Closed walks for free fermions on two squares that share a corner

Each site has one fermion mode, and the number of particles is free. Enclose the lowest eigenvalue E₀ of
  (a) H = (−2c₁†c₂ − 2c₁†c₃ − c₂†c₄ − c₃†c₄ − c₄†c₅ − c₄†c₆ − 2c₅†c₇ − 2c₆†c₇ + h.c.) + c₁†c₁ + 2c₂†c₂ + 2c₃†c₃ + c₄†c₄ + 2c₅†c₅ + 2c₆†c₆ + c₇†c₇
  (b) H = (−2c₁†c₂ − 2c₁†c₃ − c₂†c₄ − c₃†c₄ − c₄†c₅ − c₄†c₆ − 2c₅†c₇ − 2c₆†c₇ + h.c.) + c₁†c₁ + c₂†c₂ + c₃†c₃ + c₄†c₄ + c₅†c₅ + c₆†c₆ + c₇†c₇

Bounds, including intermediate ones, are rounded outwards (lower ones down, upper ones up). Percentages come from the rounded numbers as printed.

(a) Let T be the one-particle matrix. Filling its negative levels gives E₀ = (tr T − S)/2, with S = tr |T|. S is bounded through the traces of powers of T, which are sums over closed walks. Here tr T = 11. Applied to each site's unit vector, T, T² and T³ give
  site 1 (and 7, in another order): (1, −2, −2, 0, 0, 0, 0), (9, −6, −6, 4, 0, 0, 0), (33, −34, −34, 16, −4, −4, 0)
  site 2 (and 3, 5, 6): (−2, 2, 0, −1, 0, 0, 0), (−6, 9, 5, −3, 1, 1, 0), (−34, 33, 25, −19, 5, 5, −4)
  site 4: (0, −1, −1, 1, −1, −1, 0), (4, −3, −3, 5, −3, −3, 4), (16, −19, −19, 17, −19, −19, 16)
Their squared norms add up to tr T² = 2·9 + 4·9 + 5 = 59, tr T⁴ = 2·169 + 4·153 + 93 = 1043 and tr T⁶ = 2·3689 + 4·3297 + 2245 = 22811. By Hölder's inequality, √((tr T²)³/tr T⁴) ≤ S ≤ √(n tr T²) for n sites. That is √(59³/1043) ≤ S ≤ √(7·59), or 14.0325 ≤ S ≤ 20.3225.

By the rows' sums of absolute values, every level has a size x between 0 and 5. Sum over the levels a polynomial that is nonnegative there, and whose only odd power is x:
  (x − 2)²(5 − x)(x + 9) = −x⁴ + 57x² − 196x + 180, so S ≤ (−1043 + 57·59 + 180·7)/196 = 895/49 ≤ 18.2654
  (x² − 7x + 10)²(x² + 14x + 59) = x⁶ − 68x⁴ + 2211x² − 6860x + 5900, so S ≤ (22811 − 68·1043 + 2211·59 + 5900·7)/6860 ≤ 18.0228
  x(x − 3)²(5 − x)(11x² + 121x + 384) = −11x⁶ + 518x⁴ − 9531x² + 17280x, so S ≥ (11·22811 − 518·1043 + 9531·59)/17280 = 5687/360 ≥ 15.7972
Finally, E₀ = (11 − S)/2.

Hence −3.5114 ≤ E₀ ≤ −2.3986, a gap of 14% of the upper bound's depth below the spectrum's mean (at 11/2). Numerically (uncertified) E₀ ≈ −3.3723, so the upper bound has 88% of the slack.

(b) Here tr T = 7. Applied to each site's unit vector, T, T² and T³ give
  site 1 (and 7): (1, −2, −2, 0, 0, 0, 0), (9, −4, −4, 4, 0, 0, 0), (25, −26, −26, 12, −4, −4, 0)
  site 2 (and 3, 5, 6): (−2, 1, 0, −1, 0, 0, 0), (−4, 6, 5, −2, 1, 1, 0), (−26, 16, 15, −15, 3, 3, −4)
  site 4: (0, −1, −1, 1, −1, −1, 0), (4, −2, −2, 5, −2, −2, 4), (12, −15, −15, 13, −15, −15, 12)
So tr T² = 2·9 + 4·6 + 5 = 47, tr T⁴ = 2·129 + 4·83 + 73 = 663 and tr T⁶ = 2·2153 + 4·1416 + 1357 = 11327. By Hölder's inequality, √(47³/663) ≤ S ≤ √(7·47), or 12.5138 ≤ S ≤ 18.1384.

Now x ≤ 5:
  (x − 2)²(5 − x)(x + 9) = −x⁴ + 57x² − 196x + 180, so S ≤ (−663 + 57·47 + 180·7)/196 = 117/7 ≤ 16.7143
  (x² − 6x + 7)²(x² + 12x + 43) = x⁶ − 51x⁴ + 1191x² − 3024x + 2107, so S ≤ (11327 − 51·663 + 1191·47 + 2107·7)/3024 = 335/21 ≤ 15.9524
  x(x − 3)²(5 − x)(11x² + 121x + 384) = −11x⁶ + 518x⁴ − 9531x² + 17280x, so S ≥ (11·11327 − 518·663 + 9531·47)/17280 = 358/27 ≥ 13.2592
Finally, E₀ = (7 − S)/2.

Hence −4.4762 ≤ E₀ ≤ −3.1296, a gap of 20% of the upper bound's depth below the spectrum's mean (at 7/2). Numerically E₀ ≈ −4.2925, so the upper bound has 86% of the slack.